Exactly solvable pieces for the spin-1 Heisenberg model on the deltoidal trihexagonal lattice with the diagonals of its squares, J = (2/3, −2/3, 1, 1)

Spins 1 sit on the infinite deltoidal trihexagonal lattice with the diagonals of its squares. Its 2D cell has six sites (A, B1 to B3, C1, C2), and B1(−1,1) is B1 shifted by (−1,1) cells. Each cell's 24 bonds form four symmetry classes:
class 1, J₁ = 2/3: A–B1, A–B1(−1,1), A–B2, A–B2(−1,0), A–B3, A–B3(0,1) (making a connected net)
class 2, J₂ = −2/3: B1–C1, B1–C2, B2–C1, B2–C2(0,1), B3–C1(−1,0), B3–C2 (making a connected net)
class 3, J₃ = 1: B1–B2, B1–B2(0,−1), B1–B3, B1–B3(1,0), B2–B3(1,0), B2–B3(0,1) (diagonals, making a connected net)
class 4, J₄ = 1: A–C1, A–C1(−1,0), A–C1(−1,1), A–C2, A–C2(0,1), A–C2(−1,1) (diagonals, making a connected net)
H = Σ J Sᵢ·Sⱼ counts each bond once, with ħ = 1. Bound the ground-state energy per site, e.

Decimal bounds are rounded outwards (lower ones down, upper ones up). Gaps and percentages come from the printed numbers.

Let cₖ be the mean of ⟨S·S⟩ over class k. The classes have 1, 1, 1 and 1 bonds per site, so e = (2/3)c₁ − (2/3)c₂ + c₃ + c₄. An operator inequality on a small piece, averaged over its symmetry copies, constrains c₁, c₂, c₃ and c₄ in any state. Minimizing e under such constraints gives a lower bound. A piece's sites are numbered as listed, and a sum of spins shares its letter with its quantum number.

Single bonds allow −2 ≤ c₁, c₂, c₃, c₄ ≤ 1, so e ≥ −6, with the optimum c = (−2, 1, −2, −2).

Stars.
(a) On the six-arm star {A, C1, C2, C1(−1,0), C2(0,1), C1(−1,1), C2(−1,1)}, K = S₂+…+S₇ and T = S₁+K give S₁·K = (1/2)T(T+1) − (1/2)K(K+1) − 1, with minimum −7 at (K, T) = (6, 5) (next −6 at (5, 4), then −5 at (4, 3)). Its six bonds of class 4 give 6c₄ ≥ −7, which the last optimum's −12 violates.
(b) The six-arm star {B1, A, B2, B3, B2(0,−1), B3(1,0), A(1,−1)} has the levels of (a). Its bonds 1–2, 1–7 (class 1) and 1–3, 1–4, 1–5, 1–6 (class 3) give 2c₁ + 4c₃ ≥ −7, which the last optimum's −12 violates.
(c) On the twelve-arm star {A, B1, B2, B3, C1, C2, B2(−1,0), B3(0,1), C1(−1,0), C2(0,1), B1(−1,1), C1(−1,1), C2(−1,1)}, K = S₂+…+S₁₃ and T = S₁+K give S₁·K = (1/2)T(T+1) − (1/2)K(K+1) − 1, with minimum −13 at (K, T) = (12, 11) (next −12 at (11, 10), then −11 at (10, 9)). Its six class-1 and six class-4 bonds give 6c₁ + 6c₄ ≥ −13, which the last optimum's −24 violates.
By c₂ ≤ 1, (a), (b) and (c), e = (2/3)(−c₂) + (5/36)(6c₄) + (1/4)(2c₁ + 4c₃) + (1/36)(6c₁ + 6c₄) ≥ −2/3 − 35/36 − 7/4 − 13/36 = −15/4, now at c = (−1, 1, −5/4, −7/6).

Simplices.
(d) On the triangle {B1, B2, B3(1,0)}, T = S₁+S₂+S₃ gives S₁·S₂ + S₁·S₃ + S₂·S₃ = (1/2)T(T+1) − 3, with minimum −3 at T = 0 (next −2 at 1, then 0 at 2). Its three bonds of class 3 give 3c₃ ≥ −3, which the last optimum's −15/4 violates.
By c₂ ≤ 1, (a), (c) and (d), e = (2/3)(−c₂) + (1/18)(6c₄) + (1/9)(6c₁ + 6c₄) + (1/3)(3c₃) ≥ −2/3 − 7/18 − 13/9 − 1 = −7/2, now at c = (−1, 1, −1, −7/6).

Complete multipartite pieces gain nothing, as c = (−1, 1, −1, −7/6) still satisfies all 14 inequalities kept for these pieces, which aren't listed here.

Pieces with weighted inner bonds.
(e) On the tetrahedron {C1, B1, B2, B3(1,0)}, K = S₂+S₃+S₄ and T = S₁+K give −S₁·K + S₂·S₃ + S₂·S₄ + S₃·S₄ = −(1/2)T(T+1) + K(K+1) − 2, with minimum −3 at (K, T) = (0, 1) and (1, 2) (next −2 at (2, 3), then −1 at (1, 1)). Its bonds 1–2, 1–3, 1–4 (class 2) and 2–3, 2–4, 3–4 (class 3), counted with their weights, give −3c₂ + 3c₃ ≥ −3, which the last optimum's −6 violates.
(f) On the three-triangle windmill {A, B1, B3, B2, B3(0,1), B2(−1,0), B1(−1,1)}, K = S₂+S₃, L = S₄+S₅, M = S₆+S₇, N = K+L+M and T = S₁+N give 2S₁·N + S₆·S₇ + S₄·S₅ + S₂·S₃ = T(T+1) − N(N+1) + (1/2)M(M+1) + (1/2)L(L+1) + (1/2)K(K+1) − 8, with minimum −11 at (K, L, M, N, T) = (1, 1, 1, 3, 2), (1, 1, 2, 4, 3), (1, 2, 2, 5, 4) and (2, 2, 2, 6, 5) (next −10), up to swapping like groups of sites. Its bonds 1–2, 1–3, 1–4, 1–5, 1–6, 1–7 (class 1) and 2–3, 4–5, 6–7 (class 3), counted with their weights, give 12c₁ + 3c₃ ≥ −11, which the last optimum's −15 violates.
(g) The three-triangle windmill {B1, A, B2, B3, B2(0,−1), B3(1,0), A(1,−1)} has the levels of (f). Its bonds 1–2, 1–7, 2–3, 6–7 (class 1) and 1–3, 1–4, 1–5, 1–6, 4–5 (class 3), counted with their weights, give 6c₁ + 9c₃ ≥ −11, which the last optimum's −15 violates.
By (a), (e), (f) and (g), e = (1/6)(6c₄) + (2/9)(−3c₂ + 3c₃) + (2/45)(12c₁ + 3c₃) + (1/45)(6c₁ + 9c₃) ≥ −7/6 − 2/3 − 22/45 − 11/45 = −77/30, now at c = (−11/15, 4/15, −11/15, −7/6).

Trial states give upper bounds.
Point the spins in a plane, with A at 0°, B1 at 60°, B2 at 210°, B3 at 210°, C1 at 180°, C2 at 180° in every cell. Then c₁ = (1/3)cos 60° + (2/3)cos 150°, c₂ = (2/3)cos 30° + (1/3)cos 120°, c₃ = (1/3)cos 0° + (2/3)cos 150° and c₄ = cos 180°, so e ≤ −1.7915.
Put B2, B3, C1 and C2 down and A and B1 up in every cell. Then 4 of 6, 2 of 6, 4 of 6 and 6 of 6 bonds are antiparallel, so c = (−1/3, 1/3, −1/3, −1) and e ≤ −16/9 < −1.7777.
On each antiparallel bond of class 1, 3 or 4, with i up and j down, now apply exp(−2iθ SˣᵢSʸⱼ), and write s = sin θ, u = cos θ. These gates commute, and a partner of spin S shortens a site's mean spin by u^(2S). Summing 2S over a site's partners gives m = 20 (A), 8 (B1, B2, B3) and 6 (C1, C2). With g = uᵐ⁻¹, a gated bond's ⟨S·S⟩ is multiplied by gᵢgⱼ + s(gᵢ + gⱼ), and any other's by u^(2S) for each partner that its ends don't share:
  c₁ = (1/3)u²⁰ − (2/3)u²⁶ − (2/3)su⁷ − (2/3)su¹⁹
  c₂ = (2/3)u⁶ − (1/3)u¹⁴
  c₃ = (1/3)u⁸ − (2/3)u¹⁴ − (4/3)su⁷
  c₄ = −u²⁴ − su⁵ − su¹⁹
At s = 0.11, c ≈ (−0.40956, 0.33665, −0.43527, −1.06877) and e ≤ −2.0015.

Each row keeps the pieces above it, except in the last column. Gaps run from the exact fractions above to the −2.0015 of the gated state, relative to its magnitude.
pieces added | inequalities kept for these pieces (the strongest for each left side) | e ≥ | gap | e ≥ from these and single bonds
single bonds | 8 | −6.0000 | 200% | −6.0000
stars | 29 | −3.7500 | 87% | −3.7500
simplices | 6 | −3.5000 | 75% | −4.3334
complete multipartite pieces | 14 | −3.5000 | 75% | −4.8334
pieces with weighted inner bonds | 563 | −2.5667 | 28% | −2.6482
The last column also rests on:
  2c₁ + c₃ ≥ −3, from equal weights on the triangle {A, B1, B2}
  2c₁ + 2c₃ ≥ −6, from equal weights on the square {A, B1, B2, B3} (opposite corners first)
  4c₄ ≥ −6, from equal weights on the square {A, A(1,0), C1, C2(0,1)} (opposite corners first)
  −6c₂ + 3c₃ ≥ −4, from weights 1 (2–3, 2–4, 3–4) and −2 (1–2, 1–3, 1–4) on the tetrahedron {C1, B1, B2, B3(1,0)}
  4c₁ + 2c₂ + c₃ + 4c₄ ≥ −8, from weights 2 (1–2, 1–3, 1–4, 1–5) and 1 (3–4, 3–5, 4–5) on the 5-site piece {A, C1(−1,0), B1, B2, C1}
  3c₁ + 2c₂ + 9c₄ ≥ −13, from weights 3 (1–2, 1–3, 1–4, 1–5) and 1 (3–4, 3–5) on the 5-site piece {A, C1(−1,0), B1, C1, C2}
  for simplices, e = (2/3)(−c₂) + c₄ + (2/9)(3c₃) + (1/3)(2c₁ + c₃) ≥ −2/3 − 2 − 2/3 − 1 = −13/3
  for complete multipartite pieces, e = (2/3)(−c₂) + (1/3)c₃ + (1/3)(2c₁ + 2c₃) + (1/4)(4c₄) ≥ −2/3 − 2/3 − 2 − 3/2 = −29/6
  for pieces with weighted inner bonds, e = (13/54)(−3c₂ + 3c₃) + (11/216)(−6c₂ + 3c₃) + (1/8)(4c₁ + 2c₂ + c₃ + 4c₄) + (1/18)(3c₁ + 2c₂ + 9c₄) ≥ −13/18 − 11/54 − 1 − 13/18 = −143/54
Of the inequalities kept in all rows together, 599 aren't printed above, as no bound in the table needs them.

So −2.5667 ≤ e ≤ −2.0015. The gated state leaves slack 0.5874 in (a), 0.6842 in (e), 4.7795 in (f) and 4.6252 in (g). Multiplied by 1/6, 2/9, 2/45 and 1/45, that is 17%, 27%, 38% and 18% of the gap of 0.5652. With e ≤ −2.0015, single bonds and the lettered inequalities force −1.039 ≤ c₁ ≤ 0.248; c₂ ≥ −0.582; −1.000 ≤ c₃ ≤ 0.499; −1.167 ≤ c₄ ≤ −0.601.